The 6hγ level of NH⁷⁺ at R = 8 bohr

An electron in ℝ³ has H = −½Δ − 7/r_A − 1/r_B in atomic units, with A and B fixed 8 apart. In ξ = (r_A+r_B)/8 and η = (r_B−r_A)/8, 6hγ has axial angular momentum m = 4, no node in ξ and one node in η. We enclose the 6hγ eigenvalue E.

Bounds are rounded outwards (lower ones down, upper ones up). Gaps and percentages come from the printed numbers, unless stated otherwise.

At R = 0 the level is the 6h state of charge 8, at −8/9. 5gγ and 6hγ never cross, so at large R they end at −49/50 (n = 5 on A) and −49/72 (n = 6 on A), 6hγ with parabolic numbers n₁ = 0, n₂ = 1.

With E = −(1/32)p², 2r_Ar_B(H−E) splits into
X = −∂(ξ²−1)∂ + 16/(ξ²−1) + p²(ξ²−1) − 64ξ on ξ > 1 and Y = −∂(1−η²)∂ + 16/(1−η²) + p²(1−η²) − 48η on |η| < 1.
Let α be X's lowest eigenvalue, and β Y's second. Both grow with p, and they cancel at the p of 6hγ. So any p and λ with α ≥ λ ≥ −β prove E ≥ −(1/32)p², and the reverse inequalities prove the reverse.

For a lower bound take p = 5.08 and λ = −41.5, and put ν = 64/2p = 800/127 and x = 10.16(ξ−1). Expand in Laguerre functions, f = x² e^(−x/2) Σ cₖLₖ⁽⁴⁾(x), whose squared norms go as the binomials C(k+4,4). X is the diagonal 20.32(k+5/2) − ν(ν−1) − 64, plus D†D with D = x d/dx + x/2 − 673/127, minus 81.28/(x+20.32). D†D is a sum of squares that link neighbouring k. The last term is −4 plus more squares, since f²x/(x+20.32) is the minimum of (f−d)² + xd²/20.32 over a second series d with coefficients dₖ. Dropping the squares that reach k ≥ 3 can only lower X + 41.5. It leaves a diagonal tail ≥ 51.8 and this form, exact in the proof and rounded here:
−9.081c₀² + 56.20c₁² + 473.4c₂² + (3.299c₀ + 5c₁)² + 5(2.299c₁ + 6c₂)² + 4(c₀ − d₀)² + 20(c₁ − d₁)² + 60(c₂ − d₂)² + 0.9843(d₀ − d₁)² + 5.906(d₁ − d₂)².
Gaussian elimination, here and below on the exact form, gives the pivots 4.98 (d₀), 2.59 (c₀), 26.5 (d₁), 14.2 (c₁), 63.8 (d₂), 349 (c₂). Each negative one counts an eigenvalue under λ, and with no negative pivot, α ≥ −41.5.

On series Σ (2l+1)uₗPₗ⁽⁴⁾(η) of associated Legendre functions, Y − 41.5 has the form Σ C(l+4,8)[(2l+1)(l²+l−89.5)uₗ² + 48(l+5)(uₗ−uₗ₊₁)² + 25.8064(l+5)(l+6)(uₗ−uₗ₊₂)²/(2l+3)]. Dropping the squares that reach l ≥ 13 leaves a tail ≥ 92.5 and this symmetric 9×9 band matrix:
l | diagonal | to l+1 | to l+2 | pivot
4 | 17.64 | −432 | −211.1 | 17.6
5 | 826.8 | −4320 | −1965 | −9751
6 | 10723 | −23760 | −10219 | 17432
7 | 76927 | −95040 | −39074 | 49942
8 | 389240 | −308880 | −122363 | 150355
9 | 1.557×10⁶ | −864864 | −332128 | 498021
10 | 5.251×10⁶ | −2162160 | −808660 | 2.33×10⁶
11 | 1.373×10⁷ | −4942080 | – | 9.77×10⁶
12 | 2.715×10⁷ | – | – | 2.32×10⁷
With one negative pivot, β ≥ 41.5 and E ≥ −(1/32)(5.08)² ≥ −0.8065.

For an upper bound keep every square, but set the coefficients with k ≥ 3 or l ≥ 13 to zero, which can only raise α and β. At p = 5.05, λ = −41.7 and ν = 640/101, X + 41.7 gives
−9.616c₀² + 52.92c₁² + 461.8c₂² + (3.337c₀ + 5c₁)² + 5(2.337c₁ + 6c₂)² + 15(1.337c₂)² + 4(c₀ − d₀)² + 20(c₁ − d₁)² + 60(c₂ − d₂)² + 0.9901(d₀ − d₁)² + 5.941(d₁ − d₂)² + 20.79d₂²,
which is about −8.2 at (d₀, c₀, d₁, c₁, d₂, c₂) = (10, 13, −1, −2, 0, 0), so α < −41.7. Y − 41.7 gives Σ C(l+4,8)[(2l+1)(l²+l−89.7)uₗ² + 48(l+5)(uₗ−uₗ₊₁)² + 25.5025(l+5)(l+6)(uₗ−uₗ₊₂)²/(2l+3)]:
l | diagonal | to l+1 | to l+2 | pivot
4 | 13.36 | −432 | −208.7 | 13.4
5 | 783.8 | −4320 | −1942 | −13188
6 | 10483 | −23760 | −10099 | 16513
7 | 75948 | −95040 | −38614 | 46577
8 | 385996 | −308880 | −120922 | 126724
9 | 1.548×10⁶ | −864864 | −328217 | 260301
10 | 5.227×10⁶ | −2162160 | −799137 | −847571
11 | 1.548×10⁷ | −4942080 | – | 3.15×10⁷
12 | 4.129×10⁷ | – | – | 4.20×10⁷
With 2 negative pivots, β < 41.7 and E < −0.7969.

Keeping N Laguerre and L Legendre terms, and tuning p, gives these bounds on E. The spreads are the distances between the two bounds on α, and on β, at the true p.
N | L | α spread | β spread | lower | upper | gap/(−E) | time
0 | 0 | – | – | −2.78 | none | – | 8 ms
2 | 3 | 0.7 | 44 | −1.66 | −0.68 | 122% | 7 ms
2 | 5 | 0.7 | 14 | −0.968 | −0.779 | 24% | 9 ms
2 | 7 | 0.7 | 2 | −0.828 | −0.798 | 3.7% | 8 ms
3 | 9 | 0.006 | 0.02 | −0.80117 | −0.80087 | 0.037% | 10 ms
4 | 11 | 2×10⁻⁶ | 0.0001 | −0.8009012 | −0.8008999 | 0.00016% | 8 ms
4 | 13 | 2×10⁻⁶ | 3×10⁻⁷ | −0.800899990 | −0.800899959 | 3.9×10⁻⁶% | 9 ms
The first row, with no squares, solves 10p + 32/p − 1024/p² = 86. With long cuts but one whole group of squares omitted, the bound is −1.43 without 48(1−η) (79% too low), −1.22 without p²(1−η²) (52% too low), −0.891 without D†D (11% too low) and −0.813 without the differences of the dₖ (1.5% too low).

Uncertified, the eigenfunctions of X and Y for 6hγ have ⟨ξ⟩ = 1.663, ⟨ξ²⟩ = 2.845, ⟨η⟩ = 0.388 and ⟨η²⟩ = 0.255. So ⟨1/r_A⟩ = (1/4)(1.663 + 0.388)/(2.845 − 0.255) = 0.198, ⟨1/r_B⟩ = (1/4)(1.663 − 0.388)/(2.845 − 0.255) = 0.123. Their unrounded values give ⟨−½Δ⟩ = 0.708 and, by the virial theorem, dE/dR = 0.012.

Changing the number of ξ nodes from 0, cuts that reach a gap of 0.01% before rounding give:
level | ξ, η nodes | p | N | L | E
6hγ | 0, 1 | 5.1 | 4 | 10 | [−0.80092, −0.80089]
7hγ | 1, 1 | 4.4 | 5 | 9 | [−0.59782, −0.59776]
8hγ | 2, 1 | 3.8 | 6 | 9 | [−0.46305, −0.46302]
9hγ | 3, 1 | 3.4 | 7 | 9 | [−0.36914, −0.36912]
10hγ | 4, 1 | 3.1 | 9 | 9 | [−0.30112, −0.30110]
Written as −64/(2(n−δ)²), their midpoints have the quantum defects δ ≈ −0.321, −0.316, −0.313, −0.311 and −0.309.